CO₃²⁹⁺ as a rectangle: a lower bound from the local energy of a combination of Slater functions

An electron moves around these fixed nuclei, with positions (x, y, z) in bohr:
  1: charge 6 at (0.147, 0.105, 0)
  2: charge 8 at (0.147, −0.075, 0)
  3: charge 8 at (−0.105, 0.105, 0)
  4: charge 8 at (−0.105, −0.075, 0)
E is the ground-state energy. In atomic units, without the constant repulsion between the nuclei, H = −∇²/2 + V, where V is the sum over the nuclei of −(charge)/(distance from the nucleus). Write Δ for ∇².
A variational calculation with many Gaussians gives E ≈ −140.8 (computed). The task is to prove a lower bound without a basis set.

Terms that are alike share a coefficient, and are written as sums:
  Σ is over all the nuclei
  Σ_K is over the pair (1, 2), 0.18 apart
  Σ_L is over the pair (3, 4), 0.18 apart
  Σ_M is over the pair (1, 3), 0.25 apart
  Σ_N is over the pair (2, 4), 0.25 apart
  Σ_O is over the pair (1, 4), 0.31 apart
  Σ_P is over the pair (2, 3), 0.31 apart
Inside a sum, a is the electron's distance from the first nucleus and b from the second. So |∇a| = 1 and Δa = 2/a, and c = ∇a·∇b is the cosine of the angle between the directions to the two nuclei. Also r² = x² + y² + z².

For a positive function P, which may have cusps but no kink across a surface, the local energy of φ = P is
  W = Hφ/φ = V − ΔP/(2P).
For any state ψ, integration by parts gives ⟨ψ|H − W|ψ⟩ = ∫|∇ψ − ψ∇φ/φ|²/2 ≥ 0, so E ≥ inf W (Barta's inequality). If P is a linear combination of fixed functions, W ≥ a given bound is one linear constraint on the coefficients for each point, so the best bound comes from linear programs, and needs no integrals. Only a few constraints are active. Adding a multiple of f to P changes W at the rate ((V − W)f − Δf/2)/P. The sum of these rates, weighted by the active constraints' Lagrange multipliers, is the rate at which the best bound starts to change, so it gives the coefficient's sign. The exception is an f that outgrows P far away, as a negative coefficient would then make P negative. Limits are for ε → 0⁺. Where W diverges, the constraint is that its leading coefficient is not negative, and the rates are those of that coefficient. The rates use the printed coefficients. Multipliers and optimized values are only computed. The multipliers add up to 1, apart from those where W diverges, and negligible ones are left out. “Proved” means that P > 0 and W ≥ the bound were verified for all configurations by interval arithmetic on boxes, with 1/r as a coordinate far away, and with each pole bounded through its coefficient. Proved bounds are rounded down, and the gaps and their percentages come from the bounds and E as printed.

Far away, W tends to −k²/2 if P falls off as exp(−kr), so the bound can only approach E if k ≤ √(−2E) ≈ 16.8. Start with equal orbitals on all the nuclei, P = Σ(exp(−14a)). At a nucleus, W has a pole with coefficient 14/P minus the charge. For one nucleus of each kind:
  nucleus 1: P ≈ 1.123, coefficient 6.467
  nucleus 2: P ≈ 1.123, coefficient 4.467
  nucleus 3: P ≈ 1.123, coefficient 4.467
  nucleus 4: P ≈ 1.123, coefficient 4.467
No pole is negative, and E ≥ −202 is proved, which leaves a gap of 61 to the computed E. W is lowest at (0.01, 0.01, 0), 0.14 from nucleus 4, which is constraint (1).

Each new term comes from a scan of simple ones, with exponents and constants sized from the variational calculation. Every candidate in turn is added, with all the coefficients roughly optimized, and is set aside if that fails or makes them very large. One of the rest is picked by how close its bound comes to the computed E, with a penalty for a long formula. The other candidates shown are sampled afterwards, favouring those that gain, but leaving out any that beat it or nearly tie. Pairs of the candidates shown are tried too, though some may be skipped. A pair is kept only if it looks clearly better than those tried that include the term picked and have no tiny coefficient. The search also tries dropping a term that it added earlier. These tries are reported only when they are adopted.

Round 1. About 200 candidates are tried for a term βf, including these:
  f = Σ_M(ab exp(−7a − 7b)), Δf = Σ_M((2a/b + 2b/a − 14a(2 + c) − 14b(2 + c) + 2c + 98ab(1 + c)) exp(−7a − 7b)). It outgrows P far away, so β ≥ 0.
  f = Σ_O(exp(−7a − 14b)), Δf = Σ_O((−14/a − 28/b + 245 + 196c) exp(−7a − 14b)).
  f = Σ_K((a + b)² exp(−7a − 7b)), Δf = Σ_K((4(a + b)/a − 14(a + b)²/a + 4(a + b)/b − 14(a + b)²/b + 4(1 + c) − 56(1 + c)(a + b) + 98(1 + c)(a + b)²) exp(−7a − 7b)). It outgrows P far away, so β ≥ 0.
  f = Σ_N((a + b)² exp(−7a − 7b)), Δf = Σ_N((4(a + b)/a − 14(a + b)²/a + 4(a + b)/b − 14(a + b)²/b + 4(1 + c) − 56(1 + c)(a + b) + 98(1 + c)(a + b)²) exp(−7a − 7b)). It outgrows P far away, so β ≥ 0.
  f = Σ_O((a² − b²) exp(−20a)), Δf = Σ_O((−120a + 40b²/a + 400a² − 400b² + 80bc) exp(−20a)).
  f = Σ_L((a² − b²) exp(−20a)), Δf = Σ_L((−120a + 40b²/a + 400a² − 400b² + 80bc) exp(−20a)).
  f = exp(−14√(0.02 + r²)), Δf = (196r²/(0.02 + r²) + 14r²/((0.02 + r²)√(0.02 + r²)) − 42/√(0.02 + r²)) exp(−14√(0.02 + r²)).
With all the coefficients optimized again:
  f | rate at (1) | best β | bound
  Σ_M(ab exp(−7a − 7b)) | 0.32 | 59 | −191
  Σ_O(exp(−7a − 14b)) | 11 | 6.0 | −175
  Σ_K((a + b)² exp(−7a − 7b)) | 1.0 | 12 | −193
  Σ_N((a + b)² exp(−7a − 7b)) | 0.62 | 15 | −198
  Σ_O((a² − b²) exp(−20a)) | 0.92 | 5.4 | −198
  Σ_L((a² − b²) exp(−20a)) | 0.49 | 11 | −198
  exp(−14√(0.02 + r²)) | 45 | 5.4 | −174
Keep exp(−14√(0.02 + r²)), so that P = Σ(exp(−14a)) + β exp(−14√(0.02 + r²)).
With β = 6, E ≥ −174 is proved, which leaves a gap of 33.
At the optimum, the active constraint is:
  (1) (−0.118, 0.028, 0.001), 0.078 from nucleus 3: multiplier 1

Round 2. About 200 candidates are tried for a term γf, including these:
  f = x² exp(−14√(0.02 + r²))/(0.02 + r²), Δf = (2/(0.02 + r²) − 98x²/((0.02 + r²)√(0.02 + r²)) − 14x²/(0.02 + r²)² + 196r²x²/(0.02 + r²)² + 70r²x²/((0.02 + r²)²√(0.02 + r²)) + 8r²x²/(0.02 + r²)³) exp(−14√(0.02 + r²)).
  f = x² exp(−14√(0.05 + r²))/(0.05 + r²), Δf = (2/(0.05 + r²) − 98x²/((0.05 + r²)√(0.05 + r²)) − 14x²/(0.05 + r²)² + 196r²x²/(0.05 + r²)² + 70r²x²/((0.05 + r²)²√(0.05 + r²)) + 8r²x²/(0.05 + r²)³) exp(−14√(0.05 + r²)).
  f = Σ_O((a² − b²) exp(−20a)).
  f = Σ_L((a − b)² exp(−7a − 7b)), Δf = Σ_L((4(a − b)/a − 14(a − b)²/a − 4(a − b)/b − 14(a − b)²/b + 4(1 − c) + 98(1 + c)(a − b)²) exp(−7a − 7b)).
With all the coefficients optimized again:
  f | rate at (1) | best γ | bound
  x² exp(−14√(0.02 + r²))/(0.02 + r²) | 4.7 | 2.6 | −162
  x² exp(−14√(0.05 + r²))/(0.05 + r²) | 0.62 | 16 | −166
  Σ_O((a² − b²) exp(−20a)) | −0.0011 | no gain (meaning under about 1% of what is left to gain)
  Σ_L((a − b)² exp(−7a − 7b)) | −0.98 | −32 | −171
Keep x² exp(−14√(0.02 + r²))/(0.02 + r²), so that P = Σ(exp(−14a)) + β exp(−14√(0.02 + r²)) + γx² exp(−14√(0.02 + r²))/(0.02 + r²).
With γ = 3 and β = 4.7, E ≥ −163 is proved, which leaves a gap of 22.
At the optimum, the active constraints are:
  (1) (−0.01, 0.12, 0), 0.096 from nucleus 3: multiplier 0.51
  (2) (−0.1, 0.05, 0), 0.055 from nucleus 3: multiplier 0.49

Round 3. About 190 candidates are tried for a term δf, including these:
  f = Σ_L(ab exp(−7a − 7b)), Δf = Σ_L((2a/b + 2b/a − 14a(2 + c) − 14b(2 + c) + 2c + 98ab(1 + c)) exp(−7a − 7b)). It outgrows P far away, so δ ≥ 0.
  f = y² exp(−14√(0.02 + r²))/(0.02 + r²), Δf = (2/(0.02 + r²) − 98y²/((0.02 + r²)√(0.02 + r²)) − 14y²/(0.02 + r²)² + 196r²y²/(0.02 + r²)² + 70r²y²/((0.02 + r²)²√(0.02 + r²)) + 8r²y²/(0.02 + r²)³) exp(−14√(0.02 + r²)).
  f = Σ_P(a² exp(−14b)), Δf = Σ_P((6 − 28a²/b + 196a² − 56ac) exp(−14b)). It outgrows P far away, so δ ≥ 0.
  f = y² exp(−20√(0.02 + r²)), Δf = (2 + 400r²y²/(0.02 + r²) + 20r²y²/((0.02 + r²)√(0.02 + r²)) − 140y²/√(0.02 + r²)) exp(−20√(0.02 + r²)).
With all the coefficients optimized again:
  f | rates at (1), (2) | weighted sum | best δ | bound
  Σ_L(ab exp(−7a − 7b)) | 0.027, −0.28 | −0.12 | no gain
  y² exp(−14√(0.02 + r²))/(0.02 + r²) | 7.8, −0.93 | 3.5 | 1.3 | −158.4
  Σ_P(a² exp(−14b)) | −1.7, −1.1 | −1.4 | no gain
  y² exp(−20√(0.02 + r²)) | 0.076, −0.013 | 0.032 | 150 | −159.4
Keep y² exp(−14√(0.02 + r²))/(0.02 + r²), so that P = Σ(exp(−14a)) + β exp(−14√(0.02 + r²)) + γx² exp(−14√(0.02 + r²))/(0.02 + r²) + δy² exp(−14√(0.02 + r²))/(0.02 + r²).
With δ = 1.3, γ = 4 and β = 4, E ≥ −158.9 is proved, which leaves a gap of 18.

Round 4. So far k = 14. Try other values in P = Σ(exp(−ka)) + β exp(−k√(0.02 + r²)) + γx² exp(−k√(0.02 + r²))/(0.02 + r²) + δy² exp(−k√(0.02 + r²))/(0.02 + r²), optimizing the coefficients for each:
  k = 12: −168.9
  k = 13: −163.3
  k = 14: −158.4
  k = 15: −157.7
  k = 16: −160.7
Keep k = 15, so that P = Σ(exp(−15a)) + β exp(−15√(0.02 + r²)) + γx² exp(−15√(0.02 + r²))/(0.02 + r²) + δy² exp(−15√(0.02 + r²))/(0.02 + r²).
With δ = 2.3, γ = 8 and β = 6.8, E ≥ −158 is proved, which leaves a gap of 17.
At the optimum, the active constraints are:
  (1) (0.172, −0.004, 0), 0.075 from nucleus 2: multiplier 0.5
  (2) (0, 0.01, 0.15), 0.20 from nucleus 4: multiplier 0.23
  (3) (−0.02, 0.13, 0), 0.089 from nucleus 3: multiplier 0.18
  (4) (−0.079, 0.075, 0), 0.040 from nucleus 3: multiplier 0.09

Round 5. About 190 candidates are tried for a term ηf, including these:
  f = Σ_O((a − b) exp(−15a)), Δf = Σ_O((2/a − 2/b − 60 + 30b/a + 225a − 225b + 30c) exp(−15a)).
  f = Σ_N(exp(−15b)/(0.1 + a)), Δf = Σ_N((−30/(b(0.1 + a)) + 225/(0.1 + a) − 2/(a(0.1 + a)²) + 30c/(0.1 + a)² + 2/(0.1 + a)³) exp(−15b)).
  f = Σ_P(exp(−7.5a − 7.5b)), Δf = Σ_P((−15/a − 15/b + 112.5(1 + c)) exp(−7.5a − 7.5b)).
  f = Σ_O(a² exp(−15b)), Δf = Σ_O((6 − 30a²/b + 225a² − 60ac) exp(−15b)). It outgrows P far away, so η ≥ 0.
  f = Σ_O(exp(−7.5a − 15b)), Δf = Σ_O((−15/a − 30/b + 281.25 + 225c) exp(−7.5a − 15b)).
  f = Σ_P(a² exp(−15b)), Δf = Σ_P((6 − 30a²/b + 225a² − 60ac) exp(−15b)). It outgrows P far away, so η ≥ 0.
With all the coefficients optimized again:
  f | rates at (1), (2), (3), (4) | weighted sum | best η | bound
  Σ_O((a − b) exp(−15a)) | 3.2, 1.0, 1.9, 0.16 | 2.2 | 1.8 | −154.8
  Σ_N(exp(−15b)/(0.1 + a)) | −10, −9.7, −11, −38 | −13 | −0.015 | −157.5
  Σ_P(exp(−7.5a − 7.5b)) | 0.89, 2.7, 3.7, 4.6 | 2.1 | 2.4 | −155.5
  Σ_O(a² exp(−15b)) | −0.066, −0.44, −0.28, −1.1 | −0.28 | no gain
  Σ_O(exp(−7.5a − 15b)) | −0.47, −0.25, −0.44, −1.8 | −0.53 | no gain
  Σ_P(a² exp(−15b)) | −0.046, −0.41, −1.4, −1.1 | −0.47 | no gain
Keep Σ_O((a − b) exp(−15a)), so that P = Σ(exp(−15a)) + β exp(−15√(0.02 + r²)) + γx² exp(−15√(0.02 + r²))/(0.02 + r²) + δy² exp(−15√(0.02 + r²))/(0.02 + r²) + η Σ_O((a − b) exp(−15a)).
With η = 1.7, δ = 1.6, γ = 6 and β = 5.7, E ≥ −155 is proved, which leaves a gap of 14.

So far, P = Σ(exp(−15a)) + 5.7 exp(−15√(0.02 + r²)) + 6x² exp(−15√(0.02 + r²))/(0.02 + r²) + 1.6y² exp(−15√(0.02 + r²))/(0.02 + r²) + 1.7 Σ_O((a − b) exp(−15a))
gives E ≥ −155. The gap is 10% of the binding energy, −E.

The search went further. Those steps are left out, as each gained little or was not proved, but they did lead to a better bound. The best one proved is E ≥ −153.8, which leaves a gap of 13, and comes from
  P = Σ(exp(−15a)) + 5.7 exp(−15√(0.02 + r²)) + 7x² exp(−15√(0.02 + r²))/(0.02 + r²) + 1.4y² exp(−15√(0.02 + r²))/(0.02 + r²) + 1.6 Σ_O((a − b) exp(−15a)) + 1.4 Σ_P(exp(−7.5a − 7.5b)).